Boundary terms in a cluster bound for the site-dependent Hubbard model on the chain of edge-sharing hexagons at n = 1

Spin-½ electrons move on an infinite one-dimensional lattice with sites A, B, C and D in each cell. Each cell's bonds, with the far end's cell offset in brackets, are of three types:
  α (legs): A–B, B–A(1), with t = 1
  β (legs): C–D, D–C(1), with t = 1
  γ (rungs): A–C, with t = 0.5
Coordination numbers are 3 for A and C, and 2 for B and D.

  H = −Σ_bonds t T_ij + Σ_sites (U/2) q_i²,

with T_ij = Σ_σ (c†_iσ c_jσ + h.c.) and q_i = n_i − 1. Here U = −4 on A and D; U = 2 on B and C. There is n = 1 electron per site, and e is the ground-state energy per site.

Take the cluster A0 B0 C0 D0 A1, with sites numbered 1 to 5 in that order. Sites are named by position, so B1 is site B of cell 1. Which equalities between the means of equivalent operators raise its lower bound on e most, starting from equal weights?

Bounds are rounded outwards (lower ones down, upper ones up). Gaps and percentages come from the printed numbers.

Averaging a ground state over the lattice's symmetries keeps its energy and gives equivalent terms equal means. So if a cluster operator h has the same total coefficient, for each type of term, as one cell of H, then 4e = ⟨h⟩, which is at least the lowest level λ of h over all sectors of particle number and Sᶻ. Particle–hole symmetry makes a chemical potential unnecessary. A cluster's means refer to the lowest state of h, or to a mixture if there are several. The cluster has the bonds α 12 25, β 34, γ 13. Equal weights give
  h = −(T_12 + T_25) − 2 T_34 − 0.5 T_13 − (q_1² + q_5²) + (q_2² + q_3²) − 2 q_4²,
and e ≥ −2.0760. The largest sector has 100 states. Some of the means that should agree are (uncertified)
  T_12 1.366, T_25 1.381.

Upper bounds come from trial states. Uncorrelated sites, filled at random so as to minimize just the on-site terms, have energy −1. A BCS state (on-site pair amplitudes up to 0.16, local spins up to 0.08, hardly any net spin) gives e ≤ −1.5698. Matrix-product states of bond dimension 16, 40 and 100 give e ≤ −1.6103, −1.6513 and −1.6640. A gap is the distance from a lower bound to −1.6640, relative to the energy −1 + 1.6640 = 0.6640 gained over the uncorrelated sites.

If operators F and G are equivalent in the lattice, a multiple of F − G may be added to h, and the best one forces ⟨F⟩ = ⟨G⟩. We write S_i for the spin at i, X_ij = Σ_σ (c†_iσ c_jσ + h.c.)(n_i,−σ − ½), S_ij = ½ c†_i σ c_j + h.c. (σ being the Pauli matrices) and R_kij = c†_k↑ c†_k↓ (c_i↓ c_j↑ + c_j↓ c_i↑) + h.c. For the five types of operator whose means disagree most, among simple ones on up to three orbitals, imposing just the most violated relation gives
  R_145 − R_514, with mean 0.137: e ≥ −2.0687;
  q_1 T_45 − q_5 T_14, with mean 0.137: e ≥ −2.0717;
  X_54 − X_14, with mean 0.109: e ≥ −2.0699;
  q_1² T_24 − q_5² T_24, with mean 0.086: e ≥ −2.0715;
  S_5·S_14 − S_1·S_45, with mean 0.058: e ≥ −2.0681.
Each step below makes such trials and keeps the best, reoptimizing all coefficients. An arrow is a translation, and ~ another symmetry.
step | F | G | their sites | ⟨F⟩, ⟨G⟩ before | both after | lower bound | its rise as a share of the starting gap
1 | S_5·S_14 | S_1·S_45 | A1 A0 D0 ~ A0 D0 A1 | 0.023, −0.035 | −0.005 | −2.0681 | 1.9%
2 | q_1² T_24 | q_5² T_24 | A0 B0 D0 ~ A1 B0 D0 | −0.119, −0.216 | −0.164 | −2.0628 | 1.3%
3 | S_2·S_14 | S_2·S_45 | B0 A0 D0 ~ B0 D0 A1 | 0.084, 0.056 | 0.071 | −2.0619 | 0.2%
4 | q_1² | q_5² | A0 → A1 | 0.707, 0.679 | 0.693 | −2.0617 | 0.05%
5 | X_45 | X_41 | D0 A1 ~ D0 A0 | −0.008, −0.019 | −0.014 | −2.0616 | 0.02%

Steps 1, 2, 3 and 5 bring in operators that h did not contain. Rounded to three decimals, the final certificate adds to h
  1.123(S_5·S_14 − S_1·S_45) + 0.424(q_1² T_24 − q_5² T_24) + 0.287(S_2·S_14 − S_2·S_45) + 0.056(q_1² − q_5²) + 0.069(X_45 − X_41).
With 0, 1, 2, … electrons the lowest levels are about −2.00, −4.11, −5.97, −7.39, −8.246, −8.198, −8.246, −7.39, −5.97, −4.11, −2.00. The proved minimum gives e ≥ −8.2462/4 ≥ −2.0616.

Optimizing the weights of H's terms imposes 2 relations and gives −2.0757. Whole families, with P_ij = c†_i↑ c†_i↓ c_j↓ c_j↑ + h.c. and Y_ij = Σ_σ (c†_iσ c_jσ + h.c.)(n_i,−σ − n_j,−σ)², add to that:
family | more relations | lower bound | share of that gap closed
+ S_k·S_ij | 2 | −2.0667 | 2.2%
+ X_ij | 3 | −2.0674 | 2.0%
+ R_kij | 2 | −2.0684 | 1.8%
+ q_k² T_ij | 3 | −2.0691 | 1.6%
+ q_k T_ij | 2 | −2.0708 | 1.2%
+ S_i·S_j | 2 | −2.0733 | 0.6%
+ P_ij | 2 | −2.0735 | 0.5%
+ q_i q_j | 2 | −2.0736 | 0.5%
+ q_k² S_i·S_j | 5 | −2.0738 | 0.5%
+ q_i² q_j² | 2 | −2.0740 | 0.4%
+ Y_ij | 1 | −2.0743 | 0.3%
+ the families on up to two orbitals together | 12 | −2.0666 | 2.2%
+ the families on up to three orbitals together | 26 | −2.0614 | 3.5%
The first eight families' largest mismatches at the optimized weights are S_5·S_14 0.024 against S_1·S_45 −0.032; X_54 0.063 against X_14 −0.044; R_145 0.073 against R_514 −0.060; q_1² T_24 −0.119 against q_5² T_24 −0.202; q_1 T_45 0.073 against q_5 T_14 −0.060; S_1·S_2 −0.185 against S_2·S_5 −0.197; P_12 0.290 against P_25 0.274; q_2 q_5 −0.274 against q_1 q_2 −0.290.
The last row took 0.3 s from a warm start, and the five chosen relations reach 99% of its gain over their starting point.

The gap 0.3974 of the best bound splits among the terms of H by the difference of their uncertified means:
term | coefficient per site | mean in the bound | in the best trial state | part of the gap
q_i² on A | −0.5 | 0.694 | 0.664 | 0.015
q_i² on B | 0.25 | 0.479 | 0.420 | −0.015
q_i² on C | 0.25 | 0.559 | 0.433 | −0.032
q_i² on D | −0.5 | 0.565 | 0.685 | −0.060
T_ij on α bonds | −0.5 | 1.373 | 1.139 | 0.117
T_ij on β bonds | −0.5 | 1.968 | 1.128 | 0.420
T_ij on γ bonds | −0.125 | 0.165 | 0.552 | −0.048

Result: −2.0614 ≤ e ≤ −1.6640, a gap of 60%. The lower bound comes from adding the families on up to three orbitals together, by a separate certificate that is not shown. The best mean-field energy found, −1.5698, is too high by 0.0942 to 0.4916.